The ground-state spin of Fe₈ as a sulfide-bridged singly bridged double cubane

Sites 1, 2, 3, 6, 7, 8 are Fe³⁺ (s = 5/2); sites 4, 5 are Fe²⁺ (s = 2). H = Σ J Sᵢ·Sⱼ over 13 bonds (model values, cm⁻¹):
J = 250 on 1–4, 2–4, 3–4, 5–6, 5–7, 5–8
J = 200 on 1–2, 1–3, 2–3, 6–7, 6–8, 7–8
J = 150 on 4–5
Without diagonalizing, which total spin from 0 to 19 has the least energy E(S)? M is the total Sᶻ.

Bounds are rounded outwards (lower ones down, upper ones up). Differences and the percentage come from the printed bounds.

Lieb–Mattis fails on the loop 1–2–3–1, with its 3 antiferromagnetic bonds. A best collinear state turns 2, 3, 5, 6 down and frustrates 1–4, 2–3, 5–6, 7–8, for an energy −15600 + 2×5000 = −5600 and |M| = 0.

S(A) sums the spins on the sites A, and a ⊗ b → c gives the sizes of two spins and of their sum. In a coupled state Sᵢ acts as gᵢS(A) (projection theorem), with g = 1 at first. Joining A to B adds the energy K times the product S(A)·S(B), where K = Σ J gᵢgⱼ over the bonds between them:
  Align S(3,5) to 9/2: g = 4/9 for s = 2 and 5/9 for s = 5/2.
  Align S(4,7) to 9/2: g = 4/9 for s = 2 and 5/9 for s = 5/2.
  S₁ with S₂, 5/2 ⊗ 5/2 → 0: product (0 − 8.75 − 8.75)/2 = −8.75, K = 200, energy −1750.
  S₆ with S₈, 5/2 ⊗ 5/2 → 0: product (0 − 8.75 − 8.75)/2 = −8.75, K = 200, energy −1750.
  S(3,5) with S(4,7), 9/2 ⊗ 9/2 → 0: product (0 − 24.75 − 24.75)/2 = −24.75, K = 2×250×(4/9)×(5/9) + 150×(4/9)×(4/9) = 12400/81, energy −34100/9.
So min E ≤ −2×1750 − 34100/9 = −65600/9, with S = 0. A matrix-product state certifies E(0) ≤ −7426.8. Any sector with a lower bound above that is out.

Split H − 500M into solvable pieces, whose minima add up to a lower bound. M′ is a piece's own M:
  50 S₄·S₅ is least at 2 ⊗ 2 → 0: 50×(−6) = −300
  50 S₄·S(1,2,3,5) is least at 2 ⊗ 19/2 → 15/2: 50×(−21) = −1050; likewise S₅·S(4,6,7,8)
  100 S(1,2,3,4)² − 500M′ is least at spin 3/2: 100×3.75 − 500×(3/2) = −375; likewise S(5,6,7,8)²
Bonds in several pieces get their full J: 200 + 50 = 250 on 1–4; 3×50 = 150 on 4–5 (and bonds equivalent by symmetry). The pieces' fields total 500 on every site. Subtract the squares' s(s+1) terms, 6450. The sum is −300 − 2×1050 − 2×375 − 6450 = −9600, so at M = S, E(S) ≥ −9600 + 500S. That reaches −7426.8 at S ≈ 4.35, and excludes S ≥ 5.

A moment bound minimizes ⟨H⟩ requiring only ⟨O†O⟩ ≥ 0 for spin polynomials O of a given degree (at degree 3, scalars and vectors on connected sites), and that S² acts as S(S+1) in the moments used. Optimality adds two facts about a sector's lowest state: ⟨[H, Sᵢ·Sⱼ×Sₖ]⟩ = 0, and ⟨[O, [H, O]]⟩ ≥ 0 for O = Σ c Sᵢ·Sⱼ. Certified bounds on E(S) (costs are for S = 0), with a dash where one wasn't run:
S | multiplets | degree 1 (5 moments, <0.1 s) ≥ | degree 2 (37, <0.1 s) ≥ | + optimality (37, <0.1 s) ≥ | + degree 3 (111, 0.3 s) ≥ | trial ≤
0 | 2085 | −8025.1 | −7452.2 | −7452.2 | −7445.1 | −7426.8
1 | 6005 | −7929.1 | −7362.2 | −7360.7 | −7345.4 | −7339.2
2 | 9225 | −7737.1 | −7176.6 | – | – | –
3 | 11,425 | −7449.1 | −6879.3 | – | – | –
4 | 12,460 | −7065.1 | – | – | – | –
The spins not listed are already excluded.

Degree 1 removes S = 4; degree 2 removes S = 1, 2 and 3. E(0) is enclosed to 18.3 cm⁻¹ (0.25% of 7426.8). So the ground state has S = 0, as the collinear state suggests. The lowest level of another spin lies between −7345.4 + 7426.8 = 81.4 and −7339.2 + 7445.1 = 105.9 cm⁻¹ higher.

Uncertified, symmetrized ⟨Sᵢ·Sⱼ⟩ at S = 0 in the last relaxation (trial state in brackets), for one bond of each symmetry class: −3.18 (−2.92) on 1–2, −2.03 (−2.24) on 1–4, −3.84 (−3.80) on 4–5.